One qubit and two modes with transverse coupling

With Pauli matrices X, Y, Z and untruncated oscillators a and b, in units of a's quantum,
H = Z + a†a + b†b + 0.4X(a + a†) + 0.6X(b + b†).
Bound the ground energy E from below, by sums of squares and by constraints on the ground state's moments.

Bounds are rounded outwards (lower ones down, upper ones up). Gaps and percentages come from the printed numbers, unless stated otherwise.

H is real and commutes with Z(−1)^(a†a + b†b). A Ritz state with up to 8 quanta gives E ≤ −1.19708603, which is S ≈ 0.197 below the uncoupled level at −1.000. Dropping the squares A†A with A = 0.4X + a and A†A with A = 0.6X + b leaves −0.52 + Z, so E ≥ −1.5200, a gap of 1.6 S.

Any other squares A†A may be dropped too, if what remains acts on the qubit alone. Letting A combine a, a†, b, b† and qubit operators of the same symmetry gives −1.2185, closing 93% of that gap. Further terms in A, the best pair first:
Zb and Zb†: −1.2025, 98% closed (in their place, the pair with Za would reach about −1.2089).
Za and Za†: −1.1994, 99% closed.

Pruned and rounded, such a certificate is H = R + Σ Qᵢⱼvᵢ†vⱼ, with Q positive semidefinite and given by its lower triangle:
v = (X, iY, a, a†, b, Zb, Zb†),
Q = [0.5; −0.5, 0.61; 0.29, −0.11, 0.96; 0.11, −0.11, 0, 0.04; 0, 0, 0, 0, 0.01; −0.17, 0.43, 0.05, 0, 0, 0.91; −0.17, 0.17, 0, −0.05, 0, 0, 0.08].
Expanding reproduces H's terms with oscillators, here up to adjoints:
Xa: 0.29 + 0.11 = 0.4
Xb: 0.43 + 0.17 = 0.6
a†a: 0.96 + 0.04 = 1
b†b: 0.01 + 0.91 + 0.08 = 1
iYa: 0.11 − 0.11 = 0
iYb: 0.17 − 0.17 = 0
Zb†a: 0.05 − 0.05 = 0
What remains is R = −1.23, so E ≥ −1.23. This short version closes 90% of the first gap.

Allowing every A that is linear in the oscillators is the same as minimizing ⟨H⟩ over moments of degree 2 with all ⟨A†A⟩ ≥ 0, and gives −1.1994. An eigenstate also has ⟨[H, O]⟩ = 0, which that optimum violates. Of the most violated cases, these four gain most, with shares from unrounded bounds:
[H, Xb] = −0.6 − Xb + 2iYb has the mean 0.012. Imposed alone, it closes 2.6% of what is left.
[H, Xa] = −0.4 − Xa + 2iYa has the mean 0.0077. Imposed alone, it closes 1.0% of what is left.
[H, iYb] = −0.6Z + 2Xb − iYb − 0.8(Zab + Za†b) − 1.2(Zb² + Zb†b) has the mean 0.012. Imposed alone, it closes under 1% of what is left.
[H, iYa] = −0.4Z + 2Xa − iYa − 0.8(Za² + Za†a) − 1.2(Zab + Zb†a) has the mean 0.0077. Imposed alone, it closes under 1% of what is left.
A ground state has ⟨O†[H, O]⟩ ≥ 0 as well, since O cannot lower its energy. The cases that limit the fourth moments are
O = a²: ⟨0.8Xa†²a + 2a†²a²⟩ ≤ 0.
O = ab: ⟨0.6Xa†b†a + 0.4Xa†b†b + 2a†b†ab⟩ ≤ 0.
O = b²: ⟨1.2Xb†²b + 2b†²b²⟩ ≤ 0.

In the table O runs over the products whose commutator fits the degree, and ⟨Oᵢ†[H, Oⱼ]⟩ is a positive matrix.
constraints | moments | lower bound | gap/S | time
degree 2: squares | 17 | −1.1994 | 0.012 | 9 ms
and [H, O] | 17 | −1.1983 | 0.0062 | 10 ms
and O†[H, O] | 17 | −1.1983 | 0.0062 | 20 ms
degree 4: squares alone | 75 | −1.1994 | 0.012 | 40 ms
and O†[H, O] for O = a², ab, b² | 75 | −1.197107 | 1.1e-4 | 30 ms
and [H, O] | 75 | −1.197099 | 6.6e-5 | 40 ms
and O†[H, O] | 75 | −1.19708609 | 3.0e-7 | 70 ms
Squares of degree 4 alone gain nothing, as their quartic terms cannot cancel. The solver's residuals are bounded with the ground state's ‖aᵏψ‖ ≤ 0.4ᵏ and ‖bᵏψ‖ ≤ 0.6ᵏ, which follow from taking those powers for O. Maximizing ⟨H⟩ under the last row's constraints gives E ≤ −1.1970860 with no trial state.

With ⟨H⟩ held below the Ritz bound, the sixth row encloses these moments of the equal mixture of ground states:
moment | first row's optimum (uncertified) | proved
⟨Z⟩ | −0.857 | [−0.8612, −0.8610]
⟨Xa⟩ | −0.179 | [−0.1732, −0.1730]
⟨Xb⟩ | −0.269 | [−0.2597, −0.2596]
⟨a²⟩ | 0.072 | [0.0692, 0.0693]
⟨a†a⟩ | 0.038 | [0.0351, 0.0352]
⟨b†b⟩ | 0.085 | [0.0789, 0.0790]